Is the CCSD density matrix that of any state? H₃SiCHS with Si–C at 3.2 Å, (8e, 8o)

The model geometry is Cs, with these bond lengths in Å: C–S 1.62; Si–C 1.89; C–H1 1.10; Si–H2 1.48; Si–H3, Si–H4 1.49. Angles: S–C–Si 124°, H2–Si–C 110°, H3–Si–C 109°, H1–C–Si 117°. Dihedrals: H3–Si–C–S 121°, H2–Si–C–S 0°, H1–C–Si–H2 180°. From there Si–C is set to 3.2 Å, the pieces moving rigidly. H is the Coulomb Hamiltonian of 8 electrons in the 8 natural orbitals of a ¹A′ CASSCF/cc-pVDZ solution, with 16 inner orbitals (13 a′, 3 a″) kept full. This finite model is defined by its integrals in double precision, and its lower bounds say nothing about the continuum.

Orbitals (Cs labels; main atomic weights):
1 (a′): σ(C–H1); C 2s 43%, H1 1s 33%
2 (a′): σ(C–S); S 3p 42%, C 2p 42%
3 (a″): π(C–S); S 3p 59%, C 2p 40%
4 (a′): σ(Si–C); C 2p 41%, Si 3p 36%
5 (a′): σ*(Si–C); Si 3p 40%, C 2p 29%
6 (a″): π*(C–S); C 2p 59%, S 3p 40%
7 (a′): σ*(C–S); S 3p 41%, C 2p 31%
8 (a′): σ*(C–H1); H1 1s 54%, C 2p 27%

The determinant Φ with occupations |22220000⟩ lies at −726.4746 hartree. E is H's lowest singlet eigenvalue, in millihartree (mEh) from there, and −E will be called the correlation energy. Which positivity conditions do the CCSD moments break, and does that take the CCSD energy below E?

Energy bounds are rounded outwards (lower ones down, upper ones up), and the Hartree–Fock, MP2, CCSD and CCSD(T) energies towards E. The bounds' gaps, and the percentages that follow, come from the printed numbers.

⟨H⟩ is linear in the one- and two-electron density matrices (the moments), so its minimum under conditions that every state obeys is a lower bound, here certified in interval arithmetic. The minimizing moments are called the optimum. With annihilators a, occupations n = a†a and their total N, ⟨B†B⟩ ≥ 0 for any linear combination B of monomials aa (D), a†a† (Q) or a†a (G). For aaa (T1) or a†aa (T2), the three-electron terms cancel in ⟨B†B + BB†⟩ ≥ 0. The moments are spin-invariant, and obey the sum rules ⟨X(N − 8)⟩ = ⟨XS_z⟩ = 0 for X = 1 or a†a.

Full CI (924 ¹A′ functions) gives a state Ψ with the leading weights |22220000⟩ 0.809, |22202000⟩ 0.113, |22020200⟩ 0.028, |22111100⟩ 0.0091, |21120110⟩ 0.0090, |22002200⟩ 0.0044. Ψ proves E ≤ −145.907 and is numerically exact, so a lower bound's gap to that is its own slack. MP2, CCSD (iterated from the CISD amplitudes) and CCSD(T) are floating-point values for the same H, on the restricted Hartree–Fock solution that Φ relaxes to. Its HOMO–LUMO gap is 0.36 hartree. In mEh from Φ, it lies at −2.343, MP2 at −109.910, CCSD at −142.840 and CCSD(T) at −145.192.

The CCSD moments are symmetrized matrix elements between its left (Λ) and right states. They obey the sum rules and give its energy, but since the two states differ, squares need not be positive. Like the optima, they are uncertified. In this selection, n with no arrow counts both spins, and S is an orbital's spin.
rounded mean of | Ψ | CCSD | DQG+T1+T2 | DQG
n₁ | 1.979 | 1.980 | 1.978 | 1.968
n₂ | 1.971 | 1.973 | 1.970 | 1.965
n₃ | 1.907 | 1.913 | 1.904 | 1.889
n₄ | 1.741 | 1.749 | 1.740 | 1.734
n₅ | 0.259 | 0.251 | 0.260 | 0.269
n₆ | 0.096 | 0.089 | 0.098 | 0.112
n₇ | 0.027 | 0.025 | 0.028 | 0.034
n₈ | 0.021 | 0.020 | 0.022 | 0.029
a†₅↑a†₅↓a₄↓a₄↑ | −0.324 | −0.321 | −0.323 | −0.332
a†₆↑a†₆↓a₃↓a₃↑ | −0.176 | −0.171 | −0.177 | −0.188
a†₈↑a†₈↓a₁↓a₁↑ | −0.064 | −0.063 | −0.064 | −0.078
S₂·S₇ | −0.008 | −0.008 | −0.008 | −0.010
S₃·S₆ | −0.008 | −0.007 | −0.007 | −0.007

An eigenvalue is the least value of a condition's mean square over B with coefficients of norm 1. For the CCSD moments:
condition | eigenvalue | its operator B
D | −0.00083 | 0.68 a₆↓a₅↑ − 0.68 a₆↑a₅↓ − 0.17 a₇↓a₆↑ + 0.17 a₇↑a₆↓ + …
Q | −0.00090 | 0.69 a†₃↑a†₄↓ − 0.69 a†₃↓a†₄↑ + …
G | −0.0012 | 0.78 a†₃↑a₆↓ + 0.57 a†₄↑a₅↓ − 0.17 a†₅↑a₄↓ − 0.12 a†₆↑a₃↓ + …
T1 | above −10⁻⁵ | –
T2 | −0.0027 | 0.49 n₅↓a₄↑ + 0.49 n₅↑a₄↑ − 0.45 a†₄↓a₅↓a₅↑ − 0.36 n₄↓a₄↑ + 0.14 n₆↓a₄↑ + …

CCSD violates D, for example on orbitals 5 [σ*(Si–C)], 6 [π*(C–S)] and 7 [σ*(C–S)]. Take B₁ = a₇↑a₆↑ and B₂ = a₆↑a₅↑.
rounded mean of | Ψ | CCSD
B₁†B₁ = n₆↑n₇↑ | 0.00267 | 0.00165
B₂†B₂ = n₅↑n₆↑ | 0.00619 | 0.00004
B₁†B₂ = −n₆↑a†₇↑a₅↑ | −0.00042 | −0.00042
In the last column the cross term's size exceeds the Cauchy–Schwarz limit √(0.00165×0.00004) = 0.00026. For B = B₁ + 3B₂, ⟨B†B⟩ = 0.00165 + 9×0.00004 − 6×0.00042 = −0.00051, against 0.05586 in Ψ.

CCSD violates Q, for example on orbitals 3 [π(C–S)], 4 [σ(Si–C)], 5 [σ*(Si–C)] and 6 [π*(C–S)]. Take B₁ = a†₅↑a†₆↓, B₂ = a†₅↓a†₆↑ and B₃ = a†₃↑a†₄↓.
rounded mean of | Ψ | CCSD
B₁†B₁ = (1−n₅↑)(1−n₆↓) = 1 − n₅↑ − n₆↓ + n₅↑n₆↓ | 0.8339 | 0.8352
B₂†B₂ = (1−n₅↓)(1−n₆↑) = 1 − n₅↓ − n₆↑ + n₅↓n₆↑ | 0.8339 | 0.8352
B₃†B₃ = (1−n₃↑)(1−n₄↓) = 1 − n₃↑ − n₄↓ + n₃↑n₄↓ | 0.0107 | 0.0050
B₁†B₂ = a₆↓a₅↑a†₅↓a†₆↑ = a†₅↓a†₆↑a₆↓a₅↑ | −0.0051 | −0.0053
B₁†B₃ = a₆↓a₅↑a†₃↑a†₄↓ = a†₃↑a†₄↓a₆↓a₅↑ | 0.0492 | 0.0515
B₂†B₃ = a₆↑a₅↓a†₃↑a†₄↓ = a†₃↑a†₄↓a₆↑a₅↓ | −0.0459 | −0.0429
For B = B₁ − B₂ − 16B₃, the last column gives ⟨B†B⟩ = 0.8352 + 0.8352 + 256×0.0050 + 2×0.0053 − 32×0.0515 − 32×0.0429 = −0.0598, against 1.3740 in Ψ.

CCSD violates G, for example on orbitals 3 [π(C–S)], 4 [σ(Si–C)], 5 [σ*(Si–C)], 6 [π*(C–S)] and 7 [σ*(C–S)]. Take B₁ = a†₆↓a₄↓, B₂ = a†₃↑a₅↑ and B₃ = a†₃↑a₇↑.
rounded mean of | Ψ | CCSD
B₁†B₁ = n₄↓(1−n₆↓) = n₄↓ − n₄↓n₆↓ | 0.83194 | 0.83326
B₂†B₂ = (1−n₃↑)n₅↑ = n₅↑ − n₃↑n₅↑ | 0.00880 | 0.00317
B₃†B₃ = (1−n₃↑)n₇↑ = n₇↑ − n₃↑n₇↑ | 0.00345 | 0.00247
B₁†B₂ = a†₄↓a₆↓a†₃↑a₅↑ = a†₃↑a†₄↓a₆↓a₅↑ | 0.04915 | 0.05154
B₁†B₃ = a†₄↓a₆↓a†₃↑a₇↑ = −a†₃↑a†₄↓a₇↑a₆↓ | 0.00023 | 0.00002
B₂†B₃ = (1 − n₃↑)a†₅↑a₇↑ | 0.00075 | 0.00077
For B = B₁ − 14B₂ + 4B₃, the last column gives ⟨B†B⟩ = 0.83326 + 196×0.00317 + 16×0.00247 − 28×0.05154 + 8×0.00002 − 112×0.00077 = −0.03510, against 1.15358 in Ψ.

The lower bounds L are:
conditions | L | gap over −E | seconds
DQ | −769.877 | 428% | 0.2
DQG | −165.721 | 14% | 0.3
DQG+T1 | −152.372 | 4.4% | 0.7
DQG+T1+T2 | −146.820 | 0.63% | 5.0
Each comes with an identity ⟨H⟩ − L = a sum of squares, which holds for any moments that obey the sum rules. Split by condition, the certificates found give, in mEh:
certificate | moments | D | Q | G | T1 | T2 | rounding | ⟨H⟩ − L
DQ | Ψ | 299.869 | 324.100 | – | – | – | 0.001 | 623.970
DQ | CCSD | 301.537 | 325.500 | – | – | – | 0.000 | 627.037
DQG | Ψ | 2.553 | 2.755 | 14.505 | – | – | 0.001 | 19.814
DQG | CCSD | 2.260 | 2.718 | 17.903 | – | – | 0.000 | 22.881
DQG+T1 | Ψ | 0.244 | 0.337 | 2.336 | 3.547 | – | 0.001 | 6.465
DQG+T1 | CCSD | 0.209 | 0.221 | 5.203 | 3.899 | – | 0.000 | 9.532
DQG+T1+T2 | Ψ | 0.023 | 0.020 | 0.267 | 0.016 | 0.586 | 0.001 | 0.913
DQG+T1+T2 | CCSD | 0.037 | 0.034 | 1.538 | 0.038 | 2.334 | −0.001 | 3.980

CCSD is at least 3.067 mEh above E (about 2.1% of −E), although no state has its moments. CCSD(T) is at least 0.715 mEh above E (about 0.49% of −E). MP2 is at least 35.997 mEh above E (about 25% of −E).